Choosing moments to bound the energy of a five-site piece of the triangular lattice in the extended Hubbard model

The sites, with one orbital each, lie on a triangular grid:

 1   2   3   4
       5

The five nearest-neighbour bonds are 1–2–3–4, 2–5 and 3–5. The Hamiltonian is H = −t Σ hᵢⱼ + U Σ nᵢ↑nᵢ↓ + V Σ (nᵢ − 1)(nⱼ − 1), where hᵢⱼ = Σσ (c†ᵢσ cⱼσ + h.c.) hops along a bond. Here t = 1, U = 8 and V = 2 on the bonds, so energies are in units of t.

E₀ is the lowest energy of this finite lattice model with six electrons. Which of 11 families of constraints raise a lower bound on it most cheaply?

Bounds are rounded outwards (lower ones down, upper ones up). Unless stated otherwise, gaps and percentages come from the printed numbers.

The one-electron levels are −2.303, −0.618, 0, 1.303 and 1.618, so six free electrons close a shell below a gap of 1.303, at a total of −5.84. With the interaction, the best determinant found, which breaks spin symmetry with |n↑ − n↓| up to 0.87, gives E₀ ≤ 5.10920, and a numerical eigenvector of spin 0 over 100 determinants gives E₀ ≤ 4.54385. Their difference, 0.56535, serves as the correlation energy.

A ground state makes the matrix ⟨A†B⟩ positive semidefinite for A, B in any list of operators, and has ⟨A†(Σnᵢ − 6)⟩ = 0, so the least ⟨H⟩ under these conditions is a lower bound. The first list has 1, cᵢσ, nᵢ, nᵢ↑nᵢ↓, cᵢ↑cᵢ↓, the spins Sᵢ and their adjoints. Averaging over spin rotations and the symmetry (1↔4, 2↔3) leaves 46 unknown moments, and the bound is 1.64875. No state has the optimal moments found. They make site 5 empty, single and double with probabilities p₀ = 0.000, p₁ = 1.000 and p₂ = 0.000, for which Cauchy–Schwarz limits √(⟨h₂₅⟩² + ⟨h₃₅⟩²) to √(8p₁)(√p₀ + √p₂) = 0.00, yet they have √(1.049² + 1.049²) = 1.48.

At site 2 the equations of motion are
  [c₂↑, H] = −c₁↑ − c₃↑ − c₅↑ + 8n₂↓c₂↑ + φc₂↑,
  [n₂↓c₂↑, H] = 8n₂↓c₂↑ + φn₂↓c₂↑ − (n₂↓c₁↑ − S⁻₂c₁↓ + c†₁↓c₂↑c₂↓) − (n₂↓c₃↑ − S⁻₂c₃↓ + c†₃↓c₂↑c₂↓) − (n₂↓c₅↑ − S⁻₂c₅↓ + c†₅↓c₂↑c₂↓),
where φ = 2(n₁ − 1) + 2(n₃ − 1) + 2(n₅ − 1) is the potential of the other sites.
They suggest some of these 11 candidates, each taken together with adjoints, spin-rotated images and i ↔ j:
- Hubbard operators: nᵢ↓cᵢ↑ on the 5 sites
- bond hops: c†ᵢσ cⱼσ′ on the 5 bonds
- bond pairs: cᵢσ cⱼσ′ on the 5 bonds
- spin-dressed electrons: Sᶻᵢcⱼ↑ + S⁻ᵢcⱼ↓ on the 5 bonds
- charge-dressed electrons: nᵢcⱼ↑ on the 5 bonds
- spin-3/2 operators: S⁺ᵢcⱼ↓ on the 5 bonds
- exchange operators: Sᵢ·Sⱼ on the 5 bonds
- distant charge dressings: nᵢcₖ↑ on the 4 pairs i, k two bonds apart
- distant pair dressings: c†ₖ↓cᵢ↑cᵢ↓ on the 4 pairs i, k two bonds apart
- three-site operators: the spin-½ parts of c†cc, one factor per site, on the 5 connected triples
- four-site density matrices: ρ ⪰ 0 on the 3 connected sets of four

Each round tries every candidate left. The table gives the share of the remaining gap that it closes, and in brackets the moments that it adds. Of those that close at least 2% and a third of the round's largest share, the best per added moment is kept. A row ends when its family is kept. We stop after six rounds. Figures for sets whose bounds aren't printed use unrounded values.

candidate | round 1 | round 2 | round 3 | round 4 | round 5 | round 6
Hubbard operators | 60% (16)
bond hops | 80% (45) | 56% (40) | 4% (30) | 0.3% (22) | 0.2% (15) | 0.3% (1)
bond pairs | 54% (25) | 11% (20) | 9% (16) | 0% (12) | 0% (12) | 3% (1)
spin-dressed electrons | 0% (42) | 30% (46) | 61% (58)
charge-dressed electrons | 35% (41) | 67% (45)
spin-3/2 operators | 0% (36) | 0% (30) | 0% (26) | 2% (7) | 3% (7) | 3% (4)
exchange operators | 0% (20) | 0% (20) | 0% (20) | <0.1% (14) | 0% (12) | 0% (12)
distant charge dressings | 14% (31) | 33% (37) | 32% (36) | 51% (48)
distant pair dressings | 19% (28) | 4% (36) | 6% (60) | 9% (74) | 12% (78) | 43% (65)
three-site operators | 0% (150) | 5% (188) | 42% (217) | 67% (194) | 69% (207)
four-site density matrices | >99.9% (1270) | >99.9% (1254) | >99.9% (1209) | >99.9% (1151) | >99.9% (1120) | >99.9% (990)

round | added | moments | largest block | seconds for the kept set | E₀ ≥ | gap/correlation energy
1 | Hubbard operators | 62 | 6 | 0.04 | 3.37407 | 207%
2 | charge-dressed electrons | 107 | 11 | 0.04 | 4.16239 | 67%
3 | spin-dressed electrons | 165 | 16 | 0.06 | 4.39498 | 26%
4 | distant charge dressings | 213 | 18 | 0.08 | 4.47086 | 13%
5 | three-site operators | 420 | 33 | 0.3 | 4.52086 | 4.1%
6 | distant pair dressings | 485 | 37 | 0.4 | 4.53075 | 2.3%

The spin-dressed electrons work together with the Hubbard operators: they raise the bound by under 0.001 in round 1, but by 0.355 in round 2. Once the charge-dressed electrons are in, the gain from bond hops falls from 0.654 to 0.017. Leaving one family out of the final set multiplies its gap by 18 (Hubbard operators), 17 (charge-dressed electrons), 6.7 (spin-dressed electrons), 3.1 (distant charge dressings), 4.9 (three-site operators) and 1.75 (distant pair dressings).

Here are some uncertified moments of the optima found, beside the symmetry-averaged trial state's. Spin correlations are left out where the energy needn't fix them yet.

moment | round 1 | round 2 | round 6 | trial state
⟨n₁⟩ | 1.240 | 1.216 | 1.196 | 1.194
⟨n₂⟩ | 1.225 | 1.188 | 1.162 | 1.162
⟨n₅⟩ | 1.070 | 1.190 | 1.284 | 1.288
⟨n₁↑n₁↓⟩ | 0.251 | 0.228 | 0.209 | 0.207
⟨n₂↑n₂↓⟩ | 0.268 | 0.245 | 0.239 | 0.240
⟨n₅↑n₅↓⟩ | 0.086 | 0.201 | 0.294 | 0.298
⟨h₁₂⟩ | 1.208 | 1.087 | 1.127 | 1.134
⟨h₂₃⟩ | 0.588 | 0.601 | 0.658 | 0.652
⟨h₂₅⟩ | 0.747 | 0.772 | 0.731 | 0.735
⟨S₁·S₂⟩ | – | – | −0.385 | −0.388
⟨S₂·S₃⟩ | – | – | −0.043 | −0.040
⟨S₂·S₅⟩ | – | – | −0.031 | −0.026

The mean occupations per one-electron orbital, each rounded on its own, are:

level | round 1 | round 2 | round 6 | trial state
−2.303 | 1.993 | 1.951 | 1.915 | 1.918
−0.618 | 1.879 | 1.757 | 1.725 | 1.721
0.000 | 1.251 | 1.426 | 1.589 | 1.597
1.303 | 0.524 | 0.452 | 0.465 | 0.459
1.618 | 0.353 | 0.414 | 0.306 | 0.305

With the multipliers checked in interval arithmetic, the families kept give 4.53075 ≤ E₀ ≤ 4.54385. For other values of V, here is the bracket with the first list and Hubbard operators, and the share of it that one more family closes.

V | 0 | 1 | 4 | 8
E₀ ≤ | 4.926 | 4.780 | 3.412 | −3.393
E₀ ≥ | 4.275 | 3.864 | 1.741 | −6.432
bond hops | 34% | 50% | 71% | 40%
bond pairs | 0% | 10% | 7% | 23%
spin-dressed electrons | 81% | 51% | 8% | 3%
charge-dressed electrons | 60% | 64% | 71% | 75%
spin-3/2 operators | 0% | 0% | 0% | 0%
exchange operators | 0% | 0% | 0% | 0%
distant charge dressings | 3% | 23% | 52% | 59%
distant pair dressings | 2% | 6% | 2% | 13%
three-site operators | 13% | 8% | 3% | 3%
four-site density matrices | >99.9% | >99.9% | >99.9% | >99.9%